Three proposed lower bounds for masses 5, 1 and ∞ and charges −1, −3/4 and 3

In the 3D continuum (ħ = 1), three particles with masses 5, 1 and ∞ and charges −1, −3/4 and 3 have
H = p₁²/10 + p₂²/2 + 3/(4r₁₂) − 3/r₁₃ − 9/(4r₂₃).
E is the bottom of the spectrum, with particle 3 fixed.
Test these claims.
(a) The state exp(−15r₁₃ − 9r₂₃/4) minimizes the rest of H, and any change to it costs energy, so adding its repulsion gives E ≥ −801/32 + (3/4)·2.178.
(b) 1/r₁₂ ≥ 1/(r₁₃ + r₂₃) ≥ (1/r₁₃ + 1/r₂₃)/4 lowers both attractions by 3/16, so E ≥ −5·(45/16)²/2 − (33/16)²/2.
(c) The exact ground state has ⟨1/r₁₂⟩ ≥ 1/(⟨r₁₃⟩ + ⟨r₂₃⟩), and 1s orbitals have ⟨r⟩ = 0.1 and 2/3, so E ≥ −801/32 + (3/4)/(0.1 + 2/3).

Final and intermediate bounds are rounded outwards (lower ones down, upper ones up) unless marked otherwise, with their coefficients rounded in the safe direction and a claim's repulsion down. The gap comes from the printed bounds.

1. A trial state. Any state's mean energy bounds E from above. Put r₁₂ = x + y, r₁₃ = x + z, r₂₃ = y + z, with volume r₁₂r₁₃r₂₃ dx dy dz. For the weight exp(−αx − βy − γz), let Π = αβγ. In units of 1/Π³, the overlap (the integral of 1) is 2(α + β + γ)(αβ + αγ + βγ) − 4Π, and the integral of 1/r₁₂ is 2α²β² + (α + β + γ)Π. By parts, ψ = e^(−F) has ⟨p²⟩ = ⟨∇²F⟩/2. Take ψ = exp(−5r₁₃ − r₂₃/2).
ψ² has (α, β, γ) = (10, 1, 11), Π = 110 and overlap 2·22·131 − 4·110 = 5324. 1/r₁₂ gives 2·10² + 2420 = 2620, 1/r₁₃ gives 2·110² + 2420 = 26620 and 1/r₂₃ gives 2·11² + 2420 = 2662.
Then p₁² gives 5·26620 = 133100 and p₂² gives (1/2)·2662 = 1331. The kinetic energy is 0.1·133100 + (1/2)·1331 = 27951/2 and the net attraction is −(3/4)·2620 + 3·26620 + (9/4)·2662 = 167769/2.
Multiplying the exponents by λ gives ⟨H⟩ ≤ 2.625λ² − 15.7559λ. At λ ≈ 3.001, E ≤ −15.7559²/(4·2.625) ≤ −23.642.

2. A bound that holds. Without 3/(4r₁₂) the ground state is exp(−15r₁₃ − 9r₂₃/4), at −45/2 − 81/32 = −801/32, and the next level is 243/128 higher. The bare ground state has ⟨r₁₂⟩ = 3/30 + 3/(9/2) − (3·15² + 7·15·(9/4) + 3·(9/4)²)/(2·(69/4)³) ≤ 0.6765, so by Cauchy–Schwarz 3/(4r₁₂) is at least (3/4)/0.6765 times its projector. That lifts this one state and leaves the next level where it is.
E ≥ −801/32 + min((3/4)/0.6765, 243/128) ≥ −23.923.

3. The claims.
(a) comes to −23.398 (rounded down), and is false: the trial state lies at least 0.244 below it. A small change costs only at second order, and lowers the repulsion at first order. First-order perturbation theory is an upper bound.
(b) comes to −21.903 (rounded down), and is false: the trial state lies at least 1.739 below it. The second inequality is reversed: at the radii 1/15 and 8/9 its sides are 1.05 and 4.03.
(c) comes to −24.052 (rounded up). That's true, as E ≥ −23.923, but the argument fails. Those radii belong to the bare orbitals, and nothing here bounds the exact state's.

Result: −23.923 ≤ E ≤ −23.642. The gap is 1.2% of the trial state's total binding, 23.642.